Moment hierarchy for the transverse-field Ising ferromagnet on the body-centred tetragonal lattice, J = (−1, −0.8), h = 10

Spins 1/2 with Pauli matrices X, Y, Z sit on the infinite body-centred tetragonal lattice (square layers, each over the squares' centres of the last). Its 3D cell has one site (A), and A(0,0,1) is A shifted by (0,0,1) cells. Each cell's six bonds form two symmetry classes:
class 1, J₁ = −1: A–A(0,0,1), A–A(1,−1,0) (in a layer, making sheets)
class 2, J₂ = −0.8: A–A(1,0,0), A–A(0,1,0), A–A(1,0,1), A–A(0,1,1) (between layers, making a connected net)
H = Σ J ZᵢZⱼ − h Σ Xᵢ counts each bond once, with h = 10. Bound the ground-state energy per site, e.

Bounds and proved ranges are rounded outwards (lower ends down, upper ends up). Gaps and percentages come from the printed numbers.

Let z₁, z₂ be the means of ⟨ZZ⟩ over each class and x that of ⟨X⟩ over the sites. Then e = −2z₁ − 3.2 z₂ − 10x. Squares give a first bound. Products are symmetrized, so that anticommuting strings cancel, and a string outside H is bounded by ±1.
Call A site 0 and A(0,0,1), A(0,0,−1), A(1,−1,0), A(−1,1,0), A(1,0,0), A(−1,0,0), A(0,1,0), A(0,−1,0), A(1,0,1), A(−1,0,−1), A(0,1,1), A(0,−1,−1) sites 1 to 12, with T₁ = Z₀Z₁+Z₀Z₂+Z₀Z₃+Z₀Z₄, T₂ = Z₀Z₅+Z₀Z₆+Z₀Z₇+Z₀Z₈+Z₀Z₉+Z₀Z₁₀+Z₀Z₁₁+Z₀Z₁₂ and T₃ = X₀. For V = −1.12 + 0.05 T₁ + 0.04 T₂ + T₃,
  0 ≤ V² = 1.2544 − 0.112 T₁ − 0.0896 T₂ − 2.24 T₃ + 0.0025 T₁² + 0.004 T₁T₂ + 0.1 T₁T₃ + 0.0016 T₂² + 0.08 T₂T₃ + T₃².
On average T₁ = 4z₁, T₂ = 8z₂, T₃ = x, T₁² ≤ 16, T₁T₂ ≤ 16 + 16z₂, T₁T₃ = 0, T₂² ≤ 48 + 16z₁, T₂T₃ = 0 and T₃² = 1, so −0.4224 z₁ − 0.6528 z₂ − 2.24 x ≥ −2.4352.
Multiplying by 125/28 gives e ≥ −10.87143 + R, with the remainder R = −0.11429 z₁ − 0.28572 z₂ (rounded away from zero). Since z₁ ≤ 1 and z₂ ≤ 1, R ≥ −0.40001. So e ≥ −11.2715.

Any state bounds e from above. These repeat a unit along the given cell vectors, perhaps with commuting or disjoint gates on top, so that interval arithmetic can evaluate them on the infinite lattice.
optimized unit | repeated by | e ≤
one unentangled spin | (1,0,0) (0,1,0) (0,0,1) | −10.0076
one spin with 6 commuting gates exp(−iθSᶻSᶻ), one a bond, in local axes | (1,0,0) (0,1,0) (0,0,1) | −10.1349
one 16-site cluster | (3,−1,0) (1,−2,1) (0,2,2) | −10.0645
one 16-site cluster joined by four 4-site gates | (3,0,2) (1,−1,−2) (0,2,0) | −10.1003

The matrix ⟨P†Q⟩ over any list of operators is positive semidefinite in every state. A ground state averaged over symmetries keeps its energy, so entries can be equated under translations and 16 point operations, and many vanish or coincide by spin symmetries and time reversal. Optimizing over the remaining entries, or moments, is a semidefinite program, whose dual certificate is verified in interval arithmetic. The list is centred on A, with 1 included, and reach is the sum of an operator's sites' distances from the centre, in bonds. For example, with A, A(0,0,1), A(1,0,0), A(0,0,−1) as sites 0 to 3, the matrix's real part includes
P \ Q | Z₀ | Z₁ | Z₂ | Z₃ | iY₀
Z₀ | 1 | z₁ | z₂ | z₁ | x
Z₁ | z₁ | 1 | ⟨Z₁Z₂⟩ | ⟨Z₁Z₃⟩ | 0
Z₂ | z₂ | ⟨Z₁Z₂⟩ | 1 | z₂ | 0
Z₃ | z₁ | ⟨Z₁Z₃⟩ | z₂ | 1 | 0
iY₀ | x | 0 | 0 | 0 | 1

rung | operators added (how many) | moments | e ≥ | relative gap to −10.1349 | uncertified z₁, z₂, x | seconds
1 | X, Y, Z to reach 1 (39); H's own bond strings to reach 1 (12) | 35 | −10.2620 | 1.3% | 0.19, 0.18, 0.93 | <0.1
2 | X, Y, Z to reach 2 (165); H's own bond strings to reach 2 (36) | 180 | −10.1664 | 0.31% | 0.12, 0.11, 0.96 | 0.2
3 | other Pauli strings on bonds to reach 2 (288) | 898 | −10.1602 | 0.25% | 0.10, 0.09, 0.97 | 2
4 | X, Y, Z to reach 3 (441) | 1470 | −10.1507 | 0.16% | 0.08, 0.08, 0.97 | 8

Starting from rung 3's −10.1602, each group of operators is either dropped or extended by one shell, and the extensions' gains were used to choose rung 4:
operators | e ≥ if dropped | next reach (how many) | moments | e ≥ if extended
X, Y, Z | −10.2472 | 3 (441) | 1470 | −10.1507
H's own bond strings | −10.1602 | 3 (120) | 1196 | −10.1602
other Pauli strings on bonds | −10.1664 | not run | – | –
Dropping X, Y, Z costs most, 0.087 or 344% of that rung's gap. Of the extensions that were run, that of X, Y, Z gains most, 0.0095 or 38% of that rung's gap.

Rung 4 raises the −11.2715 worked out above to −10.1507, with a separate certificate that isn't printed. So −10.1507 ≤ e ≤ −10.1349, which is 0.1273 to 0.1431 below the unentangled state's −10.0076. Quantum Monte Carlo on 1000 sites at temperature 1/10 gives an uncertified −10.1496 ± 0.0038. Minimizing and maximizing a mean under rung 3 and e ≤ −10.1349 bounds it too.
symmetry-averaged mean | rung 4, uncertified | best trial state | proved range
z₁ | 0.085 | 0.060 | 0.041 to 0.191
z₂ | 0.077 | 0.053 | 0.039 to 0.183
x | 0.973 | 0.984 | 0.917 to 0.991
ZZ on A–A(1,1,1) (2 steps) | 0.035 | not run | −0.024 to 0.162
ZZ on A–A(1,−1,1) (2 steps) | 0.039 | not run | −0.007 to 0.159
ZZ on A–A(2,1,1) (3 steps) | 0.022 | not run | −0.048 to 0.157
ZZ on A–A(2,−1,−1) (3 steps) | 0.023 | not run | not run

At other values of h, rung 3 and a state with commuting gates, its repeating unit and angles chosen afresh for each row, give these bounds, beside the rung's uncertified means:
h | e ≥ | e ≤ | relative gap | z₁ | z₂ | x | ZZ on A–A(1,1,1)
4 | −5.9753 | −5.9719 | 0.057% | 0.85 | 0.85 | 0.39 | 0.85
6 | −6.9594 | −6.9449 | 0.21% | 0.65 | 0.65 | 0.59 | 0.65
8 | −8.3595 | −8.3251 | 0.41% | 0.37 | 0.37 | 0.81 | 0.35
12 | −12.1181 | −12.1094 | 0.072% | 0.06 | 0.05 | 0.99 | 0.02
14 | −14.0963 | −14.0919 | 0.031% | 0.05 | 0.04 | 0.99 | 0.01
18 | −18.0713 | −18.0696 | 0.0094% | 0.03 | 0.03 | 1.00 | 0.005